Free energy of the Ising antiferromagnet in a field on a two-dimensional net with coordination 3, 4 and 5

The infinite net has sites A, B and C in each cell (x,y). The bonds are A–B, A–C(−1,−1), A–C(−1,1), B–C, B–C(0,−1), B–C(0,1) and their translates, where a bare letter means cell 0. Each site has a spin + or −, and δᵢⱼ is 1 for equal spins and 0 otherwise, while uᵢ is 1 for + and 0 for −. The Boltzmann weight has a factor (3/5)^δᵢⱼ for each bond and 2^uᵢ for each site. Up to a shift of the energy's zero, that is H = −ΣJσᵢσⱼ − hΣσᵢ with βJ = −0.255 and βh = 0.347. Z sums these weights on a box of N sites with free boundaries. Bound p = lim (ln Z)/N, which is −βf per site.

Bounds are rounded outwards (lower ones down, upper ones up). Gaps and percentages come from the printed numbers.

Give the states +, − independent probabilities (5/8, 3/8) on A and B; (1/2, 1/2) on C. By Gibbs–Bogoliubov, p is at least any state's entropy plus its mean log weight, here 0.6721 + (97/96) ln(3/5) + (7/12) ln 2, so p ≥ 0.5602.

Order the sites by y, then x, then letter, and write the weight as a product of one factor W per site, which depends on that site and on a few earlier ones, its shield. Summing over the last site turns its W into a number R(shield), and so on backwards, so each site multiplies Z by between min R and max R. Moving a positive factor from some sites in one W to their translates in another leaves p unchanged, and can make R more even. Each site is numbered 0, and its shield 1, 2, … is the first k of its list, but always includes those before the semicolon, with which it interacts.
A: C(−1,−1); C(0,−1), B(−1,0), C(−1,0), A(1,−1), B(0,−1), C(−2,0), C(1,−1), A(−1,0), B(−2,0)
B: A, C(0,−1); A(1,−1), B(0,−1), C(−1,0), C(1,−1), A(2,−1), B(1,−1), B(−1,0), C(2,−1)
C: B, A(1,−1), B(0,−1); C(−1,0), C(0,−1), A(2,−1), B(1,−1), C(1,−1), A, B(−1,0)

With nothing moved, only the sites that interact with site 0 matter.
A: W = (3/5)^δ₀₁ · 2^u₀, so R(+) = 6/5 + 1 = 11/5, R(−) = 2 + 3/5 = 13/5.
B: W = (3/5)^(δ₀₁ + δ₀₂) · 2^u₀, so R(++) = 18/25 + 1 = 43/25, R(+−) = R(−+) = 6/5 + 3/5 = 9/5, R(−−) = 2 + 9/25 = 59/25.
C: W = (3/5)^(δ₀₁ + δ₀₂ + δ₀₃) · 2^u₀, so R(+++) = 54/125 + 1 = 179/125, R(++−) = R(+−+) = R(−++) = 18/25 + 3/5 = 33/25, R(+−−) = R(−+−) = R(−−+) = 6/5 + 9/25 = 39/25, R(−−−) = 2 + 27/125 = 277/125.
Hence 11/5 × 43/25 × 33/25 ≤ e^(3p) ≤ 13/5 × 59/25 × 277/125, and 0.536 ≤ p ≤ 0.870.

At k = 1, move factors from 1 of A to 0 of C; 1 of B to 0 of A; 2 of B to 0 of C; 2 of C to 0 of A; 1 of C to 0 of B and 3 of C to 0 of B.
A: W = (3/5)^δ₀₁ · 2^u₀ · (9/8)^(−u₀ + u₁) · (9/10)^u₀, so R(+) = 27/25 + 9/8 = 441/200, R(−) = 8/5 + 3/5 = 11/5.
B: W = (3/5)^(δ₀₁ + δ₀₂) · 2^u₀ · (9/8)^(u₁ + u₂) · (9/10)^(2u₀), so R(++) = 0.738 + 1.266 = 2.004, R(+−) = R(−+) = 1.094 + 0.675 = 1.769, R(−−) = 1.620 + 0.360 = 1.980.
C: W = (3/5)^(δ₀₁ + δ₀₂ + δ₀₃) · 2^u₀ · (8/9)^(2u₀) · (10/9)^(u₁ + u₂ + u₃), so R(+++) = 0.468 + 1.372 = 1.840, R(++−) = R(+−+) = R(−++) = 0.702 + 0.741 = 1.443, R(+−−) = R(−+−) = R(−−+) = 1.053 + 0.400 = 1.453, R(−−−) = 1.580 + 0.216 = 1.796.
Hence, rounding outwards, 11/5 × 1.768 × 1.443 ≤ e^(3p) ≤ 441/200 × 2.004 × 1.840, and 0.575 ≤ p ≤ 0.699.

Next, arbitrary moved factors are optimized for each side separately, the lower one by a local search. The upper bound is then the Markov entropy decomposition, which replaces the entropy per site by that of a site given its shield. Gaps are relative to Δ = p − 0.5289, the gain over uniformly random states, which is 0.0943 at the midpoint of the best bounds.
k | shield states | p ≥ | p ≤ | gap/Δ | time
1 | 14 | 0.583 | 0.692 | 116% | 0.2 s
2 | 16 | 0.592 | 0.679 | 92% | 0.2 s
3 | 24 | 0.601 | 0.648 | 50% | 0.2 s
4 | 48 | 0.615 | 0.633 | 19% | 0.2 s
6 | 192 | 0.6203 | 0.6261 | 6.2% | 0.3 s
8 | 768 | 0.6223 | 0.6242 | 2.0% | 1 s
10 | 3,072 | 0.62292 | 0.62355 | 0.67% | 31 s

Adding C(−1,0) for A, B(0,−1) for B and C(−1,0) for C at k = 4 divides the gap by 2.6, while adding C(0,−1) for A at k = 2 removes 20% of it. The Bethe approximation, 0.6205, lies 2.6% of Δ below the best lower bound. At k = 6, the upper bound is 0.870 with nothing moved, 0.6911 with one-site factors, 0.6289 with pairs and 0.6261 with triples, as with all factors.

The local distribution that attains the k = 10 upper bound has, uncertified, ⟨δᵢⱼ⟩ = 0.377 and ⟨uᵢ⟩ = 0.577, against 0.505 and 0.583 in the product state. With the weight 2^(uᵢ) changed to w^(uᵢ), the bounds on p are these.
w | product state ≥ | k = 6 ≥ | k = 6 ≤
5/4 | 0.298 | 0.3608 | 0.3677
3/2 | 0.396 | 0.4585 | 0.4651
5/3 | 0.455 | 0.5167 | 0.5230
2 | 0.560 | 0.6203 | 0.6261
5/2 | 0.695 | 0.7522 | 0.7572
3 | 0.809 | 0.8640 | 0.8683
5 | 1.151 | 1.1967 | 1.1991